Building a superpotential for a Coulomb potential with delayed screening, one function at a time

In the continuum in three dimensions, H = −½∇² + V(r) in atomic units, with V(r) = −(1/r + 0.02)e^(−0.02r). Bound the lowest level E with ℓ = 3 and with ℓ = 6 by factorizing H. Errors are relative to the binding energy.

Bounds are rounded outwards (lower ones down, upper ones up). Errors come from the printed numbers, unless stated otherwise.

For ℓ = 3 and any φ(r), let A = d/dr − 4/r + φ. On reduced radial functions H = ½A†A + L, where L = V + ½(φ′ + 8φ/r − φ²), so E ≥ inf L (Barta), as A†A ≥ 0. If the solution of Au = 0 has a finite norm and energy, it gives the upper bound ⟨L⟩. Maximizing inf L is a convex problem. Of 27 candidate terms, each step adds the one that does best and can be rounded and proved in interval arithmetic, with near ties going to the shorter formula. A few of the others, picked by rank, are compared with it, using unrounded and uncertified optima. The tables give each step's bounds, L at a few radii, and the time to round and prove the lower bound. Errors are measured from the middle of the node count's interval.

1. Alone, 1/(50 + r) leaves an error of 7.7%. Using a constant instead would make it 1.3 times as large, and using e^(−0.02r) instead would make it 1.3 times as large. With φ = 17/(50 + r), L = −e^(−0.02r)/r − 0.02e^(−0.02r) + 68/(r(50 + r)) − 153/(50 + r)² ≥ −0.0307, tightest at r ≈ 15. Here u = r⁴ (50 + r)⁻¹⁷.
2. Adding r/(2500 + r²) removes 98% of the error. That gain would be 98% as large with r e^(−0.0004r²), 83% with e^(−0.05r) and under 1% with 1/r. With φ = 12.8/(50 + r) + 10.92r/(2500 + r²), L = −e^(−0.02r)/r − 0.02e^(−0.02r) + 51.2/(r(50 + r)) + 49.14/(2500 + r²) − 88.32/(50 + r)² − 139.776r/((50 + r)(2500 + r²)) − 70.5432r²/(2500 + r²)² ≥ −0.028557, tightest at r ≈ 20. Here u = r⁴ (50 + r)^(−12.8) (2500 + r²)^(−5.46).
3. Adding a constant removes 88% of the error. That gain would be 68% as large with r e^(−0.0004r²), 6.9% with r/(25 + r²) and under 1% with 1/r. With φ = 0.6/(50 + r) + 1.68r/(2500 + r²) + 0.238777, L = 0.955108/r − 0.0285072278645 − e^(−0.02r)/r − 0.02e^(−0.02r) + 2.4/(r(50 + r)) − 0.1432662/(50 + r) + 7.56/(2500 + r²) − 0.40114536r/(2500 + r²) − 0.48/(50 + r)² − 1.008r/((50 + r)(2500 + r²)) − 3.0912r²/(2500 + r²)² ≥ −0.028511, tightest at r ≈ 9.6 and 21.
4. Adding r e^(−0.0004r²) removes 49% of the error. That gain would be 30% as large with r e^(−0.2r). With φ = 0.61/(50 + r) + 2.7r/(2500 + r²) + 0.2387 − 0.000413r e^(−0.0004r²), φ′ = −0.61/(50 + r)² − 2.7(50 + r)(r − 50)/(2500 + r²)² + 0.0000003304(r² − 1250)e^(−0.0004r²) and L ≥ −0.028508, tightest at r ≈ 11 and 22.
5. Adding r/(100 + r²) removes 39% of the error. That gain would be 86% as large with r e^(−0.04r²). With φ = 0.57/(50 + r) + 2.75r/(2500 + r²) + 0.23865 − 0.000426r e^(−0.0004r²) + 0.01187r/(100 + r²), φ′ = −0.57/(50 + r)² − 2.75(50 + r)(r − 50)/(2500 + r²)² + 0.0000003408(r² − 1250)e^(−0.0004r²) − 0.01187(10 + r)(r − 10)/(100 + r²)² and L ≥ −0.0285068, tightest at r ≈ 10 and 21.

A validated node count gives −0.0285049222 < E < −0.0285049221.
step | lower | error | upper | error | L(6) | L(12) | L(17) | L(23) | L(40) | time
1 | −0.0307 | 7.7% | −0.02808 | 1.5% | −0.0120 | −0.0297 | −0.0305 | −0.0283 | −0.0202 | 30 ms
2 | −0.028557 | 0.18% | −0.0285029 | 0.0071% | −0.028264 | −0.028543 | −0.028545 | −0.028535 | −0.02678 | 70 ms
3 | −0.028511 | 0.021% | −0.028504903 | 0.000067% | −0.0284775 | −0.0285084 | −0.0285078 | −0.0285100 | −0.028307 | 0.1 s
4 | −0.028508 | 0.011% | −0.0285049204 | 6.1×10⁻⁶% | −0.0284515 | −0.0285076 | −0.0285062 | −0.0285079 | −0.0284569 | 0.2 s
5 | −0.0285068 | 0.0066% | −0.0285049205 | 5.8×10⁻⁶% | −0.0285036 | −0.0285062 | −0.0285060 | −0.0285060 | −0.0284549 | 0.3 s

Refitting without one term multiplies the final unrounded error by 1600 (1/(50 + r)), 6.7 (r/(2500 + r²)), 7.3 (a constant), 3.2 (r e^(−0.0004r²)) and 1.7 (r/(100 + r²)). At step 4 the dual optimum (uncertified), the lowest-energy distribution that these terms can't rule out, puts probabilities 0.4400, 0.5583 and 0.0017 at r ≈ 11.2, 22.1 and 75.5. Its ⟨r⟩ ≈ 17.4 and ⟨V⟩ ≈ −0.0619 compare with the true 17.4 and −0.0618.

For ℓ = 6, L = V + ½(φ′ + 14φ/r − φ²).

1. Alone, 1/(200 + r) leaves an error of 7.0%. Using e^(−0.005r) instead would make it 1.2 times as large, and using 1/√r instead would make it 2.8 times as large. With φ = 38/(200 + r), L = −e^(−0.02r)/r − 0.02e^(−0.02r) + 266/(r(200 + r)) − 741/(200 + r)² ≥ −0.0054, tightest at r ≈ 43. Here u = r⁷ (200 + r)⁻³⁸.
2. Adding r/(400 + r²) removes 93% of the error. That gain would be 99% as large with r/√(2500 + r²). With φ = 53/(200 + r) − 3.23r/(400 + r²), L = −e^(−0.02r)/r − 0.02e^(−0.02r) + 371/(r(200 + r)) − 24.225/(400 + r²) − 1431/(200 + r)² + 171.19r/((200 + r)(400 + r²)) − 1.98645r²/(400 + r²)² ≥ −0.005072, tightest at r ≈ 31 and 52. Here u = r⁷ (200 + r)⁻⁵³ (400 + r²)^(1.615).
3. Adding r/√(100 + r²) removes 67% of the error. That gain would be 99% as large with r e^(−0.005r). With φ = 28.6/(200 + r) − 1.59r/(400 + r²) + 0.07083r/√(100 + r²), φ′ = −28.6/(200 + r)² + 1.59(20 + r)(r − 20)/(400 + r²)² + 7.083/(100 + r²)^(3/2) and L ≥ −0.0050545, tightest at r ≈ 27 and 52.

A validated node count gives −0.0050458187 < E < −0.0050458186.
step | lower | error | upper | error | L(20) | L(35) | L(47) | L(61) | L(90) | time
1 | −0.0054 | 7.0% | −0.005002 | 0.87% | −0.00178 | −0.00520 | −0.00536 | −0.00491 | −0.00376 | 20 ms
2 | −0.005072 | 0.52% | −0.00504500 | 0.016% | −0.004240 | −0.005065 | −0.005066 | −0.005054 | −0.004766 | 70 ms
3 | −0.0050545 | 0.17% | −0.005045777 | 0.00083% | −0.004937 | −0.0050444 | −0.0050520 | −0.0050478 | −0.0049665 | 0.2 s

At step 3 the dual optimum (uncertified), the lowest-energy distribution that these terms can't rule out, puts probabilities 0.176 and 0.824 at r ≈ 27.6 and 51.7. Its ⟨r⟩ ≈ 47.5 and ⟨V⟩ ≈ −0.0172 compare with the true 48.1 and −0.0172.

These factorizations alone put the excitation energy between 0.023450 and 0.023462.